A spin-5 Bose gas with collision energies 0, 1, 1, 3, 3, 5: bounds for all particle numbers

N bosons of spin f = 5 share one spatial mode, so each has 11 states. With n_F the number of pairs of total spin F = 0, 2, 4, 6, 8, 10,
H = n₂ + n₄ + 3 n₆ + 3 n₈ + 5 n₁₀.
Bound the ground-state energy E_N for every N, and the energy per pair e = lim 2E_N/N².

Bounds are rounded outwards (lower ones down, upper ones up), and the certificate's constant down. Gaps and percentages come from the printed numbers, and pair fractions are rounded to sum to 1.

The energy per pair is linear in the fractions x_F of pairs with each F, and any condensate bounds it from above. In one Zeeman state the x_F are squared Clebsch–Gordan coefficients, and the energies are about 5 for |5⟩, 4.053 for |4⟩, 3.836 for |3⟩, 3.254 for |2⟩, 3.071 for |1⟩ and 2.930 for |0⟩. The lowest has x = (1/11, 50/429, 18/143, 80/561, 490/2717, 15876/46189). Among all superpositions of two Zeeman states, the following have the two lowest interior minima. The state √p |4⟩ + √(1 − p) |−1⟩ has at most (77/19) p² + 3.0708 (1 − p)² + 4.5384 p(1 − p), which is at most 2.823 at p = 0.31. The state √p |3⟩ + √(1 − p) |−2⟩ has at most (1239/323) p² + 3.2536 (1 − p)² + 4.4857 p(1 − p), which is at most 2.862 at p = 0.388. Varying all 11 amplitudes gives e ≤ 2.768, with x ≈ (0.00003, 0.07395, 0.25171, 0.06617, 0.39875, 0.20939).

For k = 1, …, 10, the rank-k multipole's square, N + 2 Σ R_k(F) n_F with the 6j symbol R_k(F) = 11{5 5 F; 5 5 k}, isn't negative. So G_k = Σ R_k(F) x_F ≥ −1/(N − 1), which tends to 0. Minimizing over the x_F under such conditions bounds e from below. Start from e ≥ 0 at x₀ = 1, and each time impose the violated one that gains most. Only the closest runners-up are named, and bounds come from the unrounded minima.
1. G₁ = (−30 x₀ − 27 x₂ − 20 x₄ − 9 x₆ + 6 x₈ + 25 x₁₀)/30 is −1 there. Imposing G₁ ≥ 0 gives e ≥ 2.500, at x₀ = 1/6 and x₈ = 5/6. In its place, G₅ (which was −1.0) would give 0.795, G₃ (which was −1.0) would give 0.772 and G₉ (which was −1.0) would give 0.684.
2. G₃ = (−2730 x₀ − 1232 x₂ + 805 x₄ + 1036 x₆ − 924 x₈ + 900 x₁₀)/2730 is −35/78 there. Imposing G₃ ≥ 0 gives e ≥ 2.630, at x₄ ≈ 0.355, x₈ ≈ 0.475 and x₁₀ ≈ 0.170. In its place, G₂ (which was −0.21) would give 2.547, G₉ (which was −0.16) would give 2.522 and G₇ (which was −0.030) would give 2.515.
3. G₇ = (−6630 x₀ + 3366 x₂ − 2720 x₄ + 2439 x₆ + 1089 x₈ + 25 x₁₀)/6630 is −0.0670 there. Imposing G₇ ≥ 0 gives e ≥ 2.722, at x₄ = 40/143, x₆ = 35/374, x₈ = 120/247 and x₁₀ = 91/646. In its place, G₄ (which was −0.063) would give 2.659.
4. G₄ = (234 x₀ + 36 x₂ − 107 x₄ + 36 x₆ + 36 x₈ + 36 x₁₀)/234 is −2/117 there. Imposing G₄ ≥ 0 gives e ≥ 2.741, at x₀ ≈ 0.009, x₄ ≈ 0.264, x₆ ≈ 0.108, x₈ ≈ 0.470 and x₁₀ ≈ 0.149. In its place, G₂ (which was −0.13) would give 2.730.
5. G₂ = (390 x₀ + 277 x₂ + 60 x₄ − 149 x₆ − 174 x₈ + 225 x₁₀)/390 is −0.115 there. Imposing G₂ ≥ 0 gives e ≥ 2.748, at x₀ ≈ 0.009, x₂ ≈ 0.053, x₄ ≈ 0.264, x₆ ≈ 0.064, x₈ ≈ 0.405 and x₁₀ ≈ 0.205.
All 10 now hold. As Σ x_F = 1,
x₂ + x₄ + 3 x₆ + 3 x₈ + 5 x₁₀ ≥ 2.7488 + 1.99 G₁ + 1.177 G₃ + 0.7134 G₇ + 1.065 G₄ + 0.06614 G₂,
so for every N, 2.7488 N(N − 1) − 5.01154 N ≤ 2E_N ≤ 2.768 N(N − 1). This certificate is rounded.

Unrounded, the best condensate has, for k ≤ 8, G₁ ≈ 0, G₂ ≈ 0.0089, G₃ ≈ 0, G₄ ≈ 4.6×10⁻⁵, G₅ ≈ 0.23, G₆ ≈ 0.15, G₇ ≈ 0.025, G₈ ≈ 0.048. With its energy rounded up to 2.768, the excess of 0.0192 over 2.7488 comes from the certificate's terms (multiplier times value in the unrounded state), led by 0.7134·0.0249 for G₇ (93%) and 0.06614·0.00889 for G₂ (3%). The other 4% is rounding and smaller terms.

Any q of the bosons have at least the q-particle ground energy, so that energy per pair also bounds e. It can be taken for the plain H, or after subtracting the best multiples of the G_k.
q | levels | e ≥, plain | e ≥, with G_k | gap | time
2 | 6 | 0.000 | 2.748 | 5.0% | 1 ms
3 | 18 | 1.644 | 2.748 | 5.0% | 0.1 s
4 | 55 | 1.947 | 2.748 | 5.0% | 0.2 s
6 | 338 | 2.231 | 2.748 | 5.0% | 0.4 s
Gaps are shares of 19/6 − 2.768, the gain over the mean pair energy. So 2.748 ≤ e ≤ 2.768. With the energy capped at that upper bound, the linear program proves that the optimal condensate has x₀ ≤ 0.019 and a spin per boson, √(30 G₁), of at most 0.54.

At finite N, the bounds on E_N are:
N | ≥ (same certificate) | ≥ (linear program at this N) | ≤ (diagonalization) | ≤ (condensate)
5 | 14.9 | 19.2 | 21.5 | 27.7
6 | 26.1 | 30.8 | 33.5 | 41.6
8 | 56.9 | 61.8 | 67.7 | 77.6
9 | 76.4 | 81.4 | 88.4 | 99.7
12 | 151.3 | 156.3 | 166.9 | 182.7